Onsager's lower bound for Cf⁷⁺

The californium ion Cf⁷⁺ has 91 electrons and a fixed nucleus, with H = Σᵢ(−½∇ᵢ² − 98/rᵢ) + W (continuum, nonrelativistic, atomic units), where W sums 1/rᵢⱼ over 4095 pairs. Bound its lowest energy E by replacing W with a one-electron potential.

Bounds are rounded outwards (lower ones down, upper ones up). Gaps and percentages come from the printed numbers.

The Hartree–Fock determinant [Xe] 4f¹⁴ 5d¹⁰ 5f⁷ 6s² 6p⁴ ¹⁰P° gives E ≤ −29805. Its repulsion, 10791, is a spherical Hartree energy of 11267 less X = 476 for exchange and self-interaction. Dropping W leaves hydrogenic shells with 2, 8, 18, 32 and 31 electrons, so E ≥ −98²(2/2 + 8/8 + 18/18 + 32/32 + 31/50) ≥ −44371.

Smear each electron into a unit cloud ∝ exp(−|x − xᵢ|²/s²). By Newton's theorem two clouds repel by at most 1/rᵢⱼ, and the 91 clouds minus any screening charge σ have positive Coulomb energy, a square that we drop. If σ is a sum of Gaussians with charges q and radii a,

W ≥ Σᵢu(rᵢ) − D,  u(r) = Σq erf(r/√(a² + s²))/r − 1/(√(2π)s),  D = ΣΣqq′/√(π(a² + a′²)).

The electrons are now independent, so E is at least the sum of the 91 lowest levels of −½∇² − 98/r + u, less D. One Gaussian, with q = 69.7, a = 0.2 and s = 0.054, makes u = 69.7 erf(r/√0.042916)/r − 1/(0.054√(2π)) and D = 69.7²/(0.2√(2π)) ≤ 9690.49. Sturm counts bound the levels from below, per electron: 1s² −4430.67, 2s² −840.66, 2p⁶ −837.19, 3s² −217.11, 3p⁶ −210.89, 3d¹⁰ −197.62, 4s² −69.53, 4p⁶ −64.65, 4d¹⁰ −54.21, 5s² −38.55, 4f¹⁴ −37.01, 5p⁶ −36.55, 5d¹⁰ −32.59, 5f¹³ −26.46, so E ≥ −21795.04 − 9690.49 ≥ −31486.

Mean radii run from 0.015 to 1.5, so let each electron take, at each r, the allowed s that makes u largest. Each row refits the parameters (the first four rows start from the later ones), and its gap is measured from −29805.

Gaussians in σ | total charge | allowed widths | E ≥ | gap | gap/X | seconds
1 | 69.7 | 0.054 | −31486 | 1681 | 3.53 | 0.5
4 | 90 | 0.042 | −30822 | 1017 | 2.14 | 0.7
5 | 90.2 | 0.025, 0.09 | −30461 | 656 | 1.38 | 0.9
5 | 89.8 | 0.02, 0.052, 0.16 | −30368 | 563 | 1.18 | 1
1 | 68.9 | all | −31186 | 1381 | 2.90 | 0.4
2 | 82.3 | all | −30399 | 594 | 1.25 | 0.5
3 | 88.4 | all | −30287 | 482 | 1.01 | 1
4 | 89.9 | all | −30269 | 464 | 0.975 | 2
5 | 90.3 | all | −30268 | 463 | 0.973 | 3

Of the first row's gap, more Gaussians alone remove 40%, free widths alone 18%, and both 72%.

With the single width 0.042, (q, a) = (5.7, 0.05), (15.9, 0.099), (37.2, 0.26), (31.2, 0.8) gives D ≤ 10613.12 and, per electron, the lower bounds 1s² −4346.86, 2s² −786.29, 2p⁶ −775.10, 3s² −208.00, 3p⁶ −198.52, 3d¹⁰ −177.04, 4s² −62.44, 4p⁶ −57.50, 4d¹⁰ −47.23, 4f¹⁴ −32.09, 5s² −23.55, 5p⁶ −21.49, 5d¹⁰ −17.58, 6s² −13.77, 6p⁶ −13.15, 5f⁵ −12.88, so E ≥ −20208.54 − 10613.12 ≥ −30822.

The last row's (q, a) = (1.5, 0.014), (5.5, 0.04), (14.9, 0.1), (34, 0.25), (34.4, 0.71) gives D ≤ 11217.52 (the unrounded sum of self-energies near 64.1, 302, 886, 1845, 665 and cross terms near 220, 250, 230, 82.0, 859, 833, 300, 2123, 807, 1753). At a few radii, with one term for each Gaussian and the smeared electron's self-energy last, adding the terms as rounded:

r | best s | u(r) | screened charge 98 − ru
0.01 | 0.011 | 86 + 147 + 167 + 153 + 55 − 36 = 572 | 92.3
0.03 | 0.016 | 48 + 124 + 161 + 152 + 55 − 25 = 515 | 82.6
0.1 | 0.035 | 15.0 + 54.6 + 121.9 + 144.4 + 54.2 − 11.4 = 378.7 | 60.1
0.3 | 0.083 | 5.0 + 18.3 + 49.6 + 101.2 + 51.3 − 4.8 = 220.6 | 31.8
1 | 0.29 | 1.50 + 5.50 + 14.90 + 33.99 + 32.16 − 1.38 = 86.67 | 11.3
3 | 1.2 | 0.50 + 1.83 + 4.96 + 11.33 + 11.44 − 0.33 = 29.73 | 8.8

Its lowest levels, beside those of the bare nucleus:

subshell | electrons | −98²/2n² | level ≥ | running sum
1s | 2 | −4802 | −4246.57 | −8493.14
2s | 2 | −1201 | −754.93 | −10003.00
2p | 6 | −1201 | −734.27 | −14408.62
3s | 2 | −534 | −198.76 | −14806.14
3p | 6 | −534 | −188.05 | −15934.44
3d | 10 | −534 | −167.49 | −17609.34
4s | 2 | −300 | −55.21 | −17719.76
4p | 6 | −300 | −50.04 | −18020.00
4d | 10 | −300 | −40.20 | −18422.00
4f | 14 | −300 | −26.36 | −18791.04
5s | 2 | −192 | −15.12 | −18821.28
5p | 6 | −192 | −12.98 | −18899.16
5d | 10 | −192 | −9.12 | −18990.36
6s | 2 | −133 | −5.06 | −19000.48
5f | 11 | −192 | −4.47 | −19049.65

So E ≥ −19049.65 − 11217.52 ≥ −30268, and the gap of 463 is 1.6% of the upper bound's size and 4.3% of the repulsion. Compared with the determinant, the lowest filling has 4 more in 5f, with 4 fewer in 6p. Deleting each Gaussian in turn, without refitting, costs 69, 423, 1402, 2706 and 811.

Evaluating each step in the determinant splits the gap (uncertified):

source | first row | last row
smearing | 665 | 199
square: clouds about their spherical mean | 381 | 256
square: that mean minus σ | 523 | 3
the rest: orbital relaxation, mesh and rounding | 112 | 5

The hole energy, u minus the potential of σ, stands in for exchange. Per electron:

orbital | ⟨r⟩ | s there | exchange | hole energy | ratio
1s | 0.015 | 0.012 | −34.6 | −52.7 | 1.5
2s | 0.064 | 0.026 | −14.6 | −25.2 | 1.7
2p | 0.054 | 0.023 | −14.5 | −27.9 | 1.9
3s | 0.16 | 0.050 | −7.59 | −13.7 | 1.8
3p | 0.15 | 0.047 | −7.46 | −14.5 | 1.9
3d | 0.13 | 0.042 | −7.32 | −15.3 | 2.1
4s | 0.34 | 0.093 | −4.14 | −7.53 | 1.8
4p | 0.33 | 0.090 | −3.99 | −7.65 | 1.9
4d | 0.33 | 0.090 | −3.72 | −7.70 | 2.1
4f | 0.31 | 0.085 | −3.32 | −7.67 | 2.3
5s | 0.68 | 0.20 | −1.96 | −3.74 | 1.9
5p | 0.70 | 0.20 | −1.81 | −3.64 | 2.0
5d | 0.77 | 0.22 | −1.49 | −3.35 | 2.2
5f | 0.95 | 0.27 | −1.13 | −2.64 | 2.3
6s | 1.4 | 0.45 | −0.652 | −1.54 | 2.4
6p | 1.5 | 0.50 | −0.593 | −1.41 | 2.4

Summed over the determinant's electrons, hole energies overshoot exchange by 36, 102, 134, 129, 44 and 5.0 in shells n = 1, 2, 3, 4, 5 and 6. The gap is 113 times the 6p orbital's binding energy, 4.11, far too coarse for ionization energies.